Weighted cluster bounds for the depleted Kondo model on the staggered dimer ladder at n = 1/4

Spin-½ electrons move on an infinite one-dimensional lattice with sites A, B, C and D in each cell. Each site i of kind B or C also has a localized spin ½, labelled i′. Each cell's bonds, with the far end's cell offset in brackets, are of three types:
  α (strong legs): A–B, D–C(1), with t = 1
  β (weak legs): C–D, B–A(1), with t = 0.8
  γ (rungs): A–C, B–D, with t = 0.25
Each site has three bonds.

  H = −Σ_bonds t T_ij + Σ_sites J_K S_i·S_i′,

with T_ij = Σ_σ (c†_iσ c_jσ + h.c.), n_i = n_i↑ + n_i↓ and S_i the spin at i. Here J_K = 0 on A and D; J_K = −2 on B and C. There are n = 1/4 electrons per site, or 1 per cell, and e is the ground-state energy per site. How well do clusters of 2 to 6 sites, and stars, bound e from below?

Bounds are rounded outwards (lower ones down, upper ones up), and levels are rounded down unless marked “about”; a tiny safety margin can shift even round values. Unless stated otherwise, gaps and percentages come from the printed numbers.

Single bonds. Sharing each site's terms equally among its bonds writes H − μ Σ n_i, with μ = −2.8, as a sum of two-site operators h.
  α, 2 per cell (1 = A, 2 = B): h = −T_12 − (2/3) S_2·S_2′ + (14/15)(n_1 + n_2). With N = 0 to 4 electrons the lowest levels are 0, 0.85 − (1/12)√145 ≥ −0.1535, −0.1512, 163/60 − (1/12)√145 ≥ 1.7132 and 56/15.
  β, 2 per cell (1 = C, 2 = D): h = −0.8 T_12 − (2/3) S_1·S_1′ + (14/15)(n_1 + n_2). The levels are 0, 0.85 − (1/60)√2329 ≥ 0.0456, 0.2452, 163/60 − (1/60)√2329 ≥ 1.9123 and 56/15.
  γ, 2 per cell (1 = A, 2 = C): h = −0.25 T_12 − (2/3) S_2·S_2′ + (14/15)(n_1 + n_2). The levels are 0, 0.85 − (1/12)√10 ≥ 0.5864, 1.3172, 163/60 − (1/12)√10 ≥ 2.4531 and 56/15.
A cell has ⟨Σ n_i⟩ = 1, so e ≥ [2 × (−0.1535) + 2 × (0) + 2 × (0) − 2.8]/4 ≥ −0.7768.

Stars. Give each site its own terms, with μ = −1.5, and half of each of its bonds. Its neighbours then enter through a single orbital 2, with hopping ½√(Σt²).
  A and D: Σt² = 1² + 0.8² + 0.25², so h = −√0.425625 T_12 + 1.5 n_1, with lowest levels 0, 0.75 − 0.025√1581 ≥ −0.2441, 1.5 − 0.05√1581 ≥ −0.4881, 2.25 − 0.025√1581 ≥ 1.2559 and 3 for N = 0 to 4.
  B and C: Σt² = 1² + 0.8² + 0.25², so h = −√0.425625 T_12 − 2 S_1·S_1′ + 1.5 n_1, with lowest levels 0, 0.5 − 0.025√1081 ≥ −0.3220, −0.5459, 2 − 0.025√2281 ≥ 0.8060 and 3 for N = 0 to 4.
So e ≥ [2 × (−0.4881) + 2 × (−0.5459) − 1.5]/4 = −0.8920.

Upper bounds come from trial states. Uncorrelated sites, filled at random so as to minimize just the on-site terms, have energy −0.125. A Fermi sea among frozen local spins (hardly any net spin) gives e ≤ −0.4989. Matrix-product states of bond dimension 16, 40 and 100 give e ≤ −0.5027, −0.5057 and −0.5070. A gap is the distance from a lower bound to −0.5070, relative to the energy −0.125 + 0.5070 = 0.3820 gained over the uncorrelated sites.

Anderson's clusters. Averaging a ground state over the lattice's symmetries keeps its energy and gives equivalent terms equal means. The equivalent sites are A ~ D and B ~ C. So if a cluster operator h has the same total coefficient, for each type of term, as one cell of H − μ Σ n_i, then 4e − μ = ⟨h⟩, which is at least the lowest level λ of h over all sectors of particle number and Sᶻ. Each bound has its own best μ, and a cluster's means refer to a mixture of the lowest states of h with the right density. Several clusters (I, II, …) may share h, and then their λ add. In equal sharing, each of them counts once for every symmetric copy that it has per cell. The table gives the lower bound on e when each total is shared equally, and when the shares are optimized. Sites are named by position, so B1 is site B of cell 1.
row | sites | shape | bonds | largest sector | equal weights | optimized | gap | seconds
(a) | A0 B0 A1; A0 B0 C0 | path; path | 1α 1β; 1α 1γ | 28 | −0.7340 | −0.5788 | 19% | 0.1
(b) | A0 B0 C0 D0 | 4-ring | 1α 1β 2γ | 104 | −0.5963 | −0.5788 | 19% | 0.1
(c) | A0 B0 D0 A1 | star | 1α 1β 1γ | 52 | −0.6310 | −0.5788 | 19% | <0.1
(d) | A0 B0 C0 D0 C1 | 4-ring, one dangling site | 2α 1β 2γ | 650 | −0.6422 | −0.5657 | 15% | 0.6
(e) | A0 B0 C0 D0 A1 C1 | two 4-rings | 2α 2β 3γ | 2136 | −0.5890 | −0.5597 | 14% | 4
With equal weights (d) loses to some smaller cluster. Optimized, (a) with 3 sites beats every equal-weight row.

Number the sites as listed, from 1. Row (a) has bonds α 12, β 23 in I and α 12, γ 13 in II. Its optimized weights, at μ = −2.32, round to
  h on I = −0.97 T_12 − 1.6 T_23 − 1.08 S_2·S_2′ + 1.1 n_1 + 1.81 n_3 + 2.55 n_2.
  h on II = −1.03 T_12 − 0.5 T_13 − 1.4 S_2·S_2′ − 1.52 S_3·S_3′ + 1.73 n_1 + 1.27 n_2 + 0.82 n_3.
With 0, 1, 2, … electrons the lowest levels are about 0.000, 0.004, 0.18, 1.51, 2.84, 6.72, 10.92 on I; 0.000, 0.002, 0.22, 1.02, 2.27, 4.85, 7.64 on II. The proved minima give e ≥ [−0.0001 − 0.0001 − 2.32]/4 ≥ −0.5801. A separate certificate, not shown, has less rounded coefficients, and its own minima over all particle numbers give −0.5788.

Row (b) has bonds α 12, β 34, γ 13 24. Its optimized weights, at μ = −2.1, round to
  h = −2 T_12 − 1.6 T_34 − 0.2 T_13 − 0.3 T_24 − 1.95 S_2·S_2′ − 2.05 S_3·S_3′ + 2.27 n_1 + 1.93 n_4 + 2.31 n_2 + 1.89 n_3.
The levels are about 0.00, −0.215, −0.205, 0.30, 1.03, 4.29, 7.94, 12.17, 16.80. The proved minimum gives e ≥ [−0.2152 − 2.1]/4 = −0.5788.

Row (d) has bonds α 12 45, β 34, γ 13 24. In its certificate, at μ = −2.07, h is the sum over rows of the coefficient times the average of the operators.
operators | equal share | mean at equal shares (uncertified) | optimized coefficient, rounded
T_ij on α bonds, total −2:
  T_12 | 1/2 | 0.07 | −0.7
  T_45 | 1/2 | 0.60 | −1.3
T_ij on γ bonds, total −0.5:
  T_13 | 1/2 | 0.23 | −0.21
  T_24 | 1/2 | 0.30 | −0.29
S_i·S_i′ on B and C, total −4:
  S_2·S_2′ | 1/3 | 0.01 | −1.21
  S_3·S_3′ | 1/3 | 0.10 | −1.76
  S_5·S_5′ | 1/3 | 0.05 | −1.03
n_i on A and D, total 4.14:
  n_1 | 1/2 | 0.03 | 0.84
  n_4 | 1/2 | 0.44 | 3.3
n_i on B and C, total 4.14:
  n_2 | 1/3 | 0.05 | 1.02
  n_3 | 1/3 | 0.53 | 1.86
  n_5 | 1/3 | 0.21 | 1.26
The terms that leave no choice add −1.6 T_34.
The levels are about 0.00, −0.193, −0.193, 0.13, 0.54, 1.87, 3.39, 5.19, 7.06, 11.71, 16.56. The proved minimum gives e ≥ [−0.1927 − 2.07]/4 ≥ −0.5657. Equal weights let ⟨T_45⟩ exceed ⟨T_12⟩ by 0.53, and the optimum brings both to about 0.50.

Reweighting (d) gains 0.0765, or 57% of its gap at equal weights. By the unrounded bounds of separate runs, reweighting only n_i gives over 99% of that gain, only T_ij gives 38% and only S_i·S_i′ gives 30%. Reweighting all but n_i gives 76%, all but T_ij gives over 99% and all but S_i·S_i′ gives over 99%.

The gap 0.0587 of (d) splits among the terms of H by the difference of their uncertified means:
term | coefficient per site | mean in the bound | in the best trial state | part of the gap
T_ij on α bonds | −0.5 | 0.4958 | 0.4527 | 0.022
T_ij on β bonds | −0.4 | 0.4960 | 0.4294 | 0.027
T_ij on γ bonds | −0.125 | 0.4569 | 0.4053 | 0.006
S_i·S_i′ on B and C | −1 | 0.0623 | 0.0583 | 0.004

Result: −0.5597 ≤ e ≤ −0.5070, a gap of 14%. The lower bound comes from row (e), by a separate certificate that is not shown. The best mean-field energy found, −0.4989, is too high by 0.0081 to 0.0608.